Lower bounds from spin-reflection positivity for a 12-site piece of the triangular lattice in the attractive Hubbard model

The sites, with one orbital each, lie on a triangular grid:

 1   2   3
   4   5   6   7
         8   9  10  11
                  12

The 20 nearest-neighbour bonds are 1–2–3, 4–5–6–7, 8–9–10–11–12, 1–4, 2–4, 2–5, 3–5, 3–6, 5–8, 6–8, 6–9, 7–9, 7–10 and 10–12. The Hamiltonian is H = −t Σ hᵢⱼ + U Σ nᵢ↑nᵢ↓, where hᵢⱼ = Σσ (c†ᵢσ cⱼσ + h.c.) hops along a bond. Here t = 1 and U = −2, so energies are in units of t.

E(N) is the lowest energy of this finite lattice model with N electrons. We certify E(10) and its even neighbours.

Bounds are rounded outwards (lower ones down, upper ones up), unless marked ≈. Differences and percentages come from the printed numbers, and errors marked < are rounded up.

Every multiplet of 10 electrons has a state with five of each spin. Its amplitudes form a 792×792 matrix W, indexed by the up and down occupations a and b. H acts as L(W) = TW + WT + D∘W, where T is the one-body operator for five spinless fermions, ∘ multiplies entries and D(a, b) = −2a·b. So D is minus a Gram matrix.

Replacing a Hermitian W by |W| can't raise that term and changes no other, so some lowest state has W₀ ⪰ 0 (Lieb). If W ≻ 0 and L(W) ⪰ eW, then E(10) tr(W₀W) = tr(W₀L(W)) ≥ e tr(W₀W). This matrix form of Barta's bound needs only 792×792 factorizations for 627,264 amplitudes. The one-electron levels are −3.7346, −2.7284, −1.8366, −0.7909, −0.2556, 0.5873, 0.7833, 1, 1.3449, 1.5246, 1.9464 and 2.1597. W = 1 has L(W) = 2T − 10, so the lowest five give e ≈ 2×(−9.3461) − 10 = −28.6922. The best determinant found gives −23.11314 and a converged Lanczos vector −23.68504. Errors below are measured from the latter, as shares of the correlation energy between the two, 0.57190.

The matrix exp(−βT) is a number-projected BCS state, and multiplying its entries by exp(−gD), a Gutzwiller factor, keeps it positive. With tr W² = 1 and δ = 10⁻⁷ added to the diagonal, the largest e and the Rayleigh quotient bracket E(10) (a dash is below −100):

β | g = 0 | g = 0.05 | g = 0.1 | g = 0.2 | g = 0.3
0.3 | [−25.4, −19.4] | [−25.5, −18.9] | [−25.7, −18.4] | [−26.1, −17.3] | [−26.4, −16.2]
0.5 | [−24.49, −21.7] | [−24.59, −21.4] | [−24.8, −21.0] | [−25.2, −20.1] | [−25.6, −19.0]
0.7 | [−68, −22.5] | [−24.9, −22.4] | [−24.29, −22.3] | [−24.66, −21.6] | [−25.1, −20.6]
1.5 | [–, −23.09] | [−56, −23.33] | [−31.2, −23.45] | [−24.48, −23.33] | [−24.67, −22.76]
3 | [–, −23.04] | [−71, −23.34] | [−57, −23.53] | [−49, −23.55] | [−43, −23.11]
10 | [–, −23.01] | [–, −23.31] | [–, −23.50] | [–, −23.54] | [–, −23.12]

The best lower bound here, at β = 0.7 and g = 0.1, errs by 106%, and the best upper bound, at β = 3 and g = 0.2, by 24%. The latter state's own lower bound is worse than that of W = 1. Lanczos vectors grown from W = 1 needn't be positive, so δ is tuned for their lower bounds.

steps | least eigenvalue of W | δ | E(10) ≥ | error | E(10) ≤ | error
4 | −0.03 | 0.1 | −25.95 | 396% | −20.870 | 492%
8 | −0.01 | 0.1 | −24.36 | 118% | −23.222 | 81%
12 | −0.01 | 0.3 | −25.90 | 387% | −23.647 | 6.7%
16 | −0.004 | 0.1 | −26.26 | 450% | −23.6826 | 0.43%
24 | −5×10⁻⁵ | 3×10⁻⁴ | −24.02 | 59% | −23.68502 | 0.0035%
32 | −2×10⁻⁶ | 3×10⁻⁵ | −23.736 | 8.9% | −23.68504 | <0.002%

After 87 Lanczos steps, W's eigenvalues begin 0.940, 0.158, 0.148, 0.123 and 0.120, and 10 of the 792 are below 10⁻⁷. With δ = 10⁻⁹ it proves −23.68505 ≤ E(10) ≤ −23.68504, in 3.5 s. Other sectors go the same way.

N | size of W | free electrons | E(N) ≥ | E(N) ≤ | E(N) − E(N − 2)
4 | 66 | −12.9260 | −13.9014 | −13.9013 | –
6 | 220 | −16.5992 | −18.5435 | −18.5434 | [−4.6422, −4.6420]
8 | 495 | −18.1810 | −21.4658 | −21.4657 | [−2.9224, −2.9222]
10 | 792 | −18.6922 | −23.6851 | −23.6850 | [−2.2194, −2.2192]
12 | 924 | −17.5176 | −24.6800 | −24.6799 | [−0.9950, −0.9948]
14 | 792 | −15.9510 | −25.2919 | −25.2918 | [−0.6120, −0.6118]

So at N = 10 the next pair costs 1.2242 to 1.2246 more than the last, against 1.6858 for free electrons.